A waveguide of width 5 with one bulge

x | 0 | 4 | 8 | 11 | 15 | 18 | 24
ceiling | 5 | 6 | 7 | 7 | 5 | 3 | 3
floor | 0 | −2 | −1 | −3 | −2 | −3 | −2

Two hard walls run straight between these heights, and level beyond them. Bound the eigenvalues λₙ of −∇² below the continuum.

Bounds are rounded outwards (lower ones down, upper ones up), and all levels with the potential V are rounded down. Gaps and percentages come from the printed numbers.

The continuum's edge is π²/25 = 0.3947842. A cross-section of width w costs at least V = π²/w², so the lowest level of −f″ + Vf is a lower bound. Trial states f(x) times the local transverse ground state instead see W = V + (π²(a² + ab + b²)/3 + (a − b)²/4)/w², where a and b are the floor's and ceiling's slopes. So every level of −f″ + Wf is an upper bound (Born–Huang).

x | w | a, b | Ww²
0 to 4 | 5 to 8 | −1/2, 1/4 | 17π²/16 + 9/64 = 10.63
4 to 8 | 8 | 1/4, 1/4 | 17π²/16 = 10.49
8 to 11 | 8 to 10 | −2/3, 0 | 31π²/27 + 1/9 = 11.44
11 to 15 | 10 to 7 | 1/4, −1/2 | 17π²/16 + 9/64 = 10.63
15 to 18 | 7 to 6 | −1/3, −2/3 | 34π²/27 + 1/36 = 12.46
18 to 24 | 6 to 5 | 1/6, 0 | 109π²/108 + 1/144 = 9.968

At the energy edge − κ², the solution that decays on the left starts with f′/f = κ. By Sturm, a level lies lower exactly if f has a node or ends with f′/f < −κ. In unit steps, integrate with each step's least V at κ = 0.49, and with its largest W at κ = 0.45. The integration carries unrounded values.

to x | w there | least V | f′/f | largest W | f′/f
1 | 23/4 | 0.299 | 0.427 | 0.425 | 0.470
2 | 13/2 | 0.234 | 0.356 | 0.321 | 0.409
3 | 29/4 | 0.188 | 0.287 | 0.252 | 0.334
4 | 8 | 0.154 | 0.223 | 0.202 | 0.258
5 | 8 | 0.154 | 0.182 | 0.164 | 0.182
6 | 8 | 0.154 | 0.154 | 0.164 | 0.129
7 | 8 | 0.154 | 0.133 | 0.164 | 0.089
8 | 8 | 0.154 | 0.117 | 0.164 | 0.055
9 | 26/3 | 0.131 | 0.083 | 0.179 | 0.040
10 | 28/3 | 0.113 | 0.038 | 0.152 | −0.001
11 | 10 | 0.099 | −0.018 | 0.131 | −0.063
12 | 37/4 | 0.099 | −0.077 | 0.124 | −0.142
13 | 17/2 | 0.115 | −0.126 | 0.147 | −0.220
14 | 31/4 | 0.137 | −0.165 | 0.177 | −0.301
15 | 7 | 0.164 | −0.187 | 0.217 | −0.395
16 | 20/3 | 0.201 | −0.172 | 0.280 | −0.503
17 | 19/3 | 0.222 | −0.128 | 0.311 | −0.754
18 | 6 | 0.246 | −0.045 | 0.346 | −2.153
19 | 35/6 | 0.274 | 0.073 | 0.293 | node
20 | 17/3 | 0.290 | 0.190 | 0.310 | –
21 | 11/2 | 0.307 | 0.284 | 0.330 | –
22 | 16/3 | 0.326 | 0.352 | 0.350 | –
23 | 31/6 | 0.347 | 0.400 | 0.373 | –
24 | 5 | 0.370 | 0.437 | 0.399 | –

The first ends above −0.49 with no node, so no level is below 0.1546. The second has a node, so λ₁ ≤ 0.1923. These and finer steps give these levels, where with V only the first is a bound:

step | levels with V | with W
1 | 0.1580, 0.2457, 0.3297, 0.39329 | 0.1909, 0.2869, 0.3727
1/4 | 0.1636, 0.2533, 0.3384 | 0.1834, 0.2769, 0.3635
1/32 | 0.1654, 0.2556, 0.3410 | 0.1814, 0.2742, 0.3609

Cutting off a lead 1.5 widths down with a Robin wall of coefficient κ leaves a tail that costs at least its threshold minus κ². So λₙ is at least the smaller of that and the cut region's n-th level, which finite elements bound by Lehmann–Goerisch. The same functions, with tails that decay at the rate κ, give upper bounds. Binding is the edge minus the upper bound.

n | κ | lower | upper | binding/edge | gap/binding
1 | 0.4677 | 0.175942 | 0.175943 | 55.4% | 0.00046%
2 | 0.3566 | 0.267525 | 0.267526 | 32.2% | 0.00079%
3 | 0.2096 | 0.350830 | 0.350832 | 11.1% | 0.0046%

Neumann cuts at x = 0 and 24 leave level 4 at or above 0.4030, so exactly three levels lie below the edge. Of the binding energies of the first three, in steps of 1/32, V gives 105%, 109% and 122%, and W gives 98%, 95% and 77%.